Ground-state bootstrap of a chain of double wells

On the whole of ℝ³, with ħ = 1, H = ½(p_x² + p_y² + p_z²) + V and
  V = −(x² + y² + z²) + 0.25(x⁴ + y⁴ + z⁴) + 0.5[(x − y)² + (y − z)²].
Bound the ground energy E₀ on both sides.

Bounds, including derived ones, are rounded outwards (lower ones down, upper ones up). Widths and growth factors come from the printed numbers.

Expanded, V = 0.25x⁴ + 0.25y⁴ + 0.25z⁴ − 0.5x² − xy − yz − 0.5z². The ground state is invariant under (x, y, z) → (−x, −y, −z) and (x, z) → (z, x). The partial derivatives of V are
  V_x = x³ − x − y
  V_y = y³ − x − z
  V_z = z³ − y − z
Stationarity, ⟨[H, O]⟩ = 0, gives
  O = xp_x: ⟨p_x²⟩ = ⟨x⁴⟩ − ⟨x²⟩ − ⟨xy⟩
  O = yp_y: ⟨p_y²⟩ = ⟨y⁴⟩ − ⟨xy⟩ − ⟨yz⟩
  O = xp_y − yp_x: −⟨x³y⟩ + ⟨xy³⟩ − ⟨x²⟩ + ⟨xy⟩ − ⟨xz⟩ + ⟨y²⟩ = 0
  O = yp_z − zp_y: −⟨y³z⟩ + ⟨yz³⟩ + ⟨xz⟩ − ⟨y²⟩ − ⟨yz⟩ + ⟨z²⟩ = 0
So E₀ = ⟨ε⟩, with ε = 0.75x⁴ + 0.75y⁴ + 0.75z⁴ − x² − 2xy − 2yz − z².

Every state has ⟨O†O⟩ ≥ 0, and the ground state also has ⟨O†[H, O]⟩ ≥ 0, as O cannot lower its energy. For O = ∂_x + W, with a polynomial W, these are ⟨P⟩ ≥ 0 and ⟨N⟩ ≥ 0, where
  P = xV_x + W² − W_x, N = ½V_xx − 2WV_x + 0.5|∇W|², and likewise in the other variables.

From below:
  O = ∂_x + 0.8x − 0.5y − 0.2z: P₁ = x⁴ − 0.36x² − 1.8xy − 0.32xz + 0.25y² + 0.2yz + 0.04z² − 0.8
  O = ∂_y − 0.5x + 1.2y − 0.5z: P₂ = y⁴ + 0.25x² − 2.2xy + 0.5xz + 1.44y² − 2.2yz + 0.25z² − 1.2
  O = ∂_z − 0.2x − 0.5y + 0.8z: P₃ = z⁴ + 0.04x² + 0.2xy − 0.32xz + 0.25y² − 1.8yz − 0.36z² − 0.8
  ε − 0.5P₁ − 0.5P₂ − 0.5P₃ = 0.25x⁴ + 0.25y⁴ + 0.25z⁴ − 0.965x² − 0.1xy + 0.07xz − 0.97y² − 0.1yz − 0.965z² + 1.4
This equals −1.7 + vᵀGv, where the positive pivots of G's Gaussian elimination show that it is a sum of squares:
  v = (z², yz, y², xz, xy, x², 1), G = [0.25, 0, −0.008, 0, 0.012, −0.008, −0.4825; 0, 0.016, 0, −0.012, 0.0083, 0.012, −0.05; −0.008, 0, 0.25, −0.0083, 0, −0.008, −0.485; 0, −0.012, −0.0083, 0.016, −0.012, 0, 0.035; 0.012, 0.0083, 0, −0.012, 0.016, 0, −0.05; −0.008, 0.012, −0.008, 0, 0, 0.25, −0.4825; −0.4825, −0.05, −0.485, 0.035, −0.05, −0.4825, 3.1], pivots ≈ 0.25, 0.016, 0.25, 0.0067, 0.0062, 0.23, 0.035
Hence E₀ ≥ −1.7.

From above:
  O = ∂_x + 1.6x − 0.2y: N₄ = −3.2x⁴ + 0.4x³y + 4.7x² + 2.8xy − 0.4y² + 0.8
  O = ∂_y − 0.2x + 1.4y − 0.2z: N₅ = 0.4xy³ − 2.8y⁴ + 0.4y³z − 0.4x² + 2.8xy − 0.8xz + 1.5y² + 2.8yz − 0.4z² + 1.02
  O = ∂_z − 0.2y + 1.6z: N₆ = 0.4yz³ − 3.2z⁴ − 0.4y² + 2.8yz + 4.7z² + 0.8
  −ε − 0.3N₄ − 0.4N₅ − 0.3N₆ = 0.21x⁴ − 0.12x³y − 0.16xy³ + 0.37y⁴ − 0.16y³z − 0.12yz³ + 0.21z⁴ − 0.25x² + 0.04xy + 0.32xz − 0.36y² + 0.04yz − 0.25z² − 0.888
This equals −1.46 + vᵀGv:
  v = (z², yz, y², xz, xy, x², 1), G = [0.21, −0.06, −0.052, 0, 0.037, −0.055, −0.125; −0.06, 0.104, −0.08, −0.037, 0.065, 0.037, 0.02; −0.052, −0.08, 0.37, −0.065, −0.08, −0.052, −0.18; 0, −0.037, −0.065, 0.11, −0.037, 0, 0.16; 0.037, 0.065, −0.08, −0.037, 0.104, −0.06, 0.02; −0.055, 0.037, −0.052, 0, −0.06, 0.21, −0.125; −0.125, 0.02, −0.18, 0.16, 0.02, −0.125, 0.572], pivots ≈ 0.21, 0.087, 0.25, 0.050, 0.031, 0.038, 0.039
Hence E₀ ≤ 1.46.

Give weight 1 to x, y and z and weight 2 to each momentum. Both conditions, for all O up to a total weight, and stationarity, for products of two such O, form a semidefinite program in the moments. Its least and greatest ⟨H⟩ bound E₀, and its duals are checked exactly. The width between the bounds is relative to the zero-point energy, E₀ − min V ≈ 3.05.

constraints | free moments | lower | upper | width | seconds
⟨V⟩ with position moments only | 13 | −3.0001 | none | — | 0.02
weight 2, without ⟨O†[H, O]⟩ ≥ 0 | 12 | −1.61 | none | — | 0.02
weight 2 (13 operators) | 12 | −1.61 | 1.15 | 0.90 | 0.04
weight 3 (32 operators) | 32 | −0.038 | 0.59 | 0.21 | 0.1
weight 4 (71 operators) | 65 | 0.0471 | 0.17 | 0.040 | 1
weight 5 (140 operators) | 129 | 0.05326 | 0.079 | 0.0084 | 8
weight 6 (259 operators) | 225 | 0.0534653 | 0.05415 | 2.2×10⁻⁴ | 94

Trial states give E₀ ≤ 0.141 (Hartree product) and E₀ ≤ 0.0534712 (24 oscillator states a variable). The bootstrap's upper bound passes the first at weight 5.

With constraints left out at weight 4, each bound's distance from the opposite end of the best interval, [0.0534653, 0.0534712], grows by the factor in brackets:

restriction | lower | upper
no product of two momenta | 0.029 (×3.8) | 0.23 (×1.5)
no O above weight 2 mixes variables | 0.012 (×6.5) | 0.36 (×2.6)
⟨O†[H, O]⟩ ≥ 0 only to weight 3, stationarity kept | −0.038 (×14) | 0.59 (×4.6)
⟨O†O⟩ only to weight 3 | 0.004 (×7.8) | 0.36 (×2.6)
no O of weight 4 acts on x or z | −0.018 (×11) | 0.54 (×4.2)

The same constraints bound other means. The further columns are uncertified.

mean of | certified at weight 4 | a loose optimum at weight 2, without ⟨O†[H, O]⟩ ≥ 0 | Hartree product state
x² | [1.19, 1.45] | 2.03 | 1.47
y² | [1.14, 1.45] | 1.98 | 1.47
xy | [0.86, 1.20] | 1.66 | 1.19
xz | [0.76, 1.13] | 1.53 | 1.16
x⁴ | [2.73, 3.49] | 4.10 | 3.52
p_x² | [0.66, 0.85] | 0.42 | 0.87

The covariance of x and y is in [0.86, 1.20], so they are correlated. O = x + 0.89y + z − 0.15x²y − 0.06x²z − 0.06xz² − 0.15yz² has zero mean, ⟨O[H, O]⟩ ≤ 0.6775 and ⟨O²⟩ ≥ 4.658, so E₁ − E₀ ≤ 0.146 (diagonalization gives 0.067). The variance of y is at least 1.14, so the dipole sum rule makes its polarizability at least 4 × 1.14² ≥ 5.198.